Magnetization curves of an Ising model on the compressed body-centred tetragonal lattice, with J₁, J₂ and J₄

The infinite compressed body-centred tetragonal lattice consists of the integer points (x, y, z) with all three coordinates even or all odd, with metric R² = 2x² + 2y² + z². Each site has a spin σ = ±1, and H = Σ J σᵢσⱼ, counting each pair once, with couplings labelled by symmetry class.

class | R² | example | pairs per site
1 | 4 | (0,0,0) to (0,0,2) | 1
2 | 5 | (0,0,0) to (1,1,1) | 4
4 | 12 | (0,0,0) to (2,0,2) | 4

Bound the least energy per site E₀ at each magnetization M from 0 to 1, for (J₁, J₂, J₄) = (4, 1, 3), (4, 3, −1) and (−8, 8, 3).

With spatial averages M = ⟨σ⟩ and C = ⟨σᵢσⱼ⟩, the energy per site is E = J₁C₁ + 4J₂C₂ + 4J₄C₄. An inequality that holds in every state of a small cluster can be averaged over all the cluster's symmetry images. That makes it a linear constraint on these moments in any configuration, periodic or not. Below, a, b, c, … are the values on a cluster's sites, in order, and brackets give the classes of their pairs. Coexisting domains of two structures attain the chord between their points (M, E). Kanamori's method proves a chord to be E₀ by writing E minus the chord as a sum of nonnegative terms.

For (4, 1, 3), E = 4C₁ + 4C₂ + 12C₄. A search of periodic cells suggests these structures, with moments (M, C₁, C₂, C₄):
I: σ = −1 only where z ≡ 0, 1 mod 4 (4-site cell); (0, −1, 0, −1); E = −16
II: σ = −1 only where z ≡ 0 mod 3 (3-site cell); (1/3, −1/3, −1/3, −1/3); E = −20/3
III: σ = +1 everywhere; (1, 1, 1, 1); E = 20

On the pair a (0,0,0), b (2,0,2) [in class 4], L₁ = ⟨(1−a)(1−b)⟩ = 1 − 2M + C₄ ≥ 0.
On (0,0,0), (0,0,2) [in class 1], L₂ = ⟨(1−a)(1−b)⟩ = 1 − 2M + C₁ ≥ 0.
On the triangle a (0,0,0), b (1,1,1), c (0,0,2) [ac in class 1; ab, bc in 2], ⟨(a+b+c)²⟩ = 3 + 2C₁ + 4C₂ ≥ 1, as the sum is odd, so L₃ = 1 + C₁ + 2C₂ ≥ 0.
Chord I–II is exact, as E − (28M − 16) = 12L₁ + 2L₂ + 2L₃ ≥ 0.
On (0,0,0), (1,1,1) [in class 2], L₄ = ⟨(1−a)(1−b)⟩ = 1 − 2M + C₂ ≥ 0.
Chord II–III is exact, as E − (40M − 20) = 12L₁ + 4L₂ + 4L₄ ≥ 0.

So in a field, with energy E − hM, M = 0 for 0 < h < 28, M = 1/3 for 28 < h < 40 and M = 1 for h > 40. A linear program at fixed M also bounds E₀, starting from the range that the one-site moment leaves each term alone (Fréchet's inequalities). The table gives its bound at the M of I and II as larger clusters are admitted, and the worst gap there, relative to the 16 by which I beats a random arrangement with the same M, which has E = 0.

M | 0 | 1/3 | gap
each term alone (Fréchet) | −20 | −20/3 | 25%
plus L on ≤ 3 sites | −16 | −20/3 | 0

For (4, 3, −1), E = 4C₁ + 12C₂ − 4C₄. The candidates are:
IV: σ = −1 only where x ≡ 0 mod 2 (2-site cell); (0, 1, −1, 1); E = −12
V: σ = −1 only where x + y + z ≡ 0 mod 4 (4-site cell); (1/2, 0, 0, 1); E = −4
III: M = 1, E = 12

On a (0,0,0), b (2,0,0), c (1,−1,1), d (1,1,1), e (0,0,2) [ae in 1; ac, ad, bc, bd, ce, de in 2; ab, cd in a further class 3, with R² = 8; be in 4], ⟨(a−b+c+d+2e−1)²⟩ = 9 − 8M + 4C₁ + 8C₂ − 4C₄ ≥ 1, so L₅ = 2 − 2M + C₁ + 2C₂ − C₄ ≥ 0.
Chord IV–V is exact, as E − (16M − 12) = 4L₄ + 4L₅ ≥ 0.
Chord V–III is exact, as E − (32M − 20) = 4L₂ + 12L₄ + 4(1 − C₄) ≥ 0.
So M = 0 for 0 < h < 16, M = 1/2 for 16 < h < 32 and M = 1 for h > 32.

For (−8, 8, 3), E = −8C₁ + 32C₂ + 12C₄. The candidates are:
IV: M = 0, E = −28
VI: σ = −1 only at (0,0,0), with periods (0,0,2), (2,2,0), (2,−2,0) (4-site cell); (1/2, 1, 0, 0); E = −8
III: M = 1, E = 36

On a (0,0,0), b (2,0,0), c (1,−1,1), d (1,1,1), e (0,0,2), add these lines, whose means follow the arrows:
  −(b + c + d + e) → −4M
  −ae → −C₁
  bc + bd + ce + de → 4C₂
  2be → 2C₄
  cd − ab → 0, in class 3
Over 2⁵ states the least sum is −3, so L₆ = 3 − 4M − C₁ + 4C₂ + 2C₄ ≥ 0.
Chord IV–VI is exact, as E − (40M − 28) = 8L₄ + 6L₆ + 2(1 − C₁) ≥ 0.
Chord VI–III is exact, as E − (88M − 52) = 12L₁ + 32L₄ + 8(1 − C₁) ≥ 0.
So M = 0 for 0 < h < 40, M = 1/2 for 40 < h < 88 and M = 1 for h > 88. At M = 0 the linear program's bound, with Fréchet's inequalities always kept, drops from −28 to −52 without L₆. No other single L matters there.

The searches whose results were kept took 0.04 s, with candidate clusters and inequalities already listed.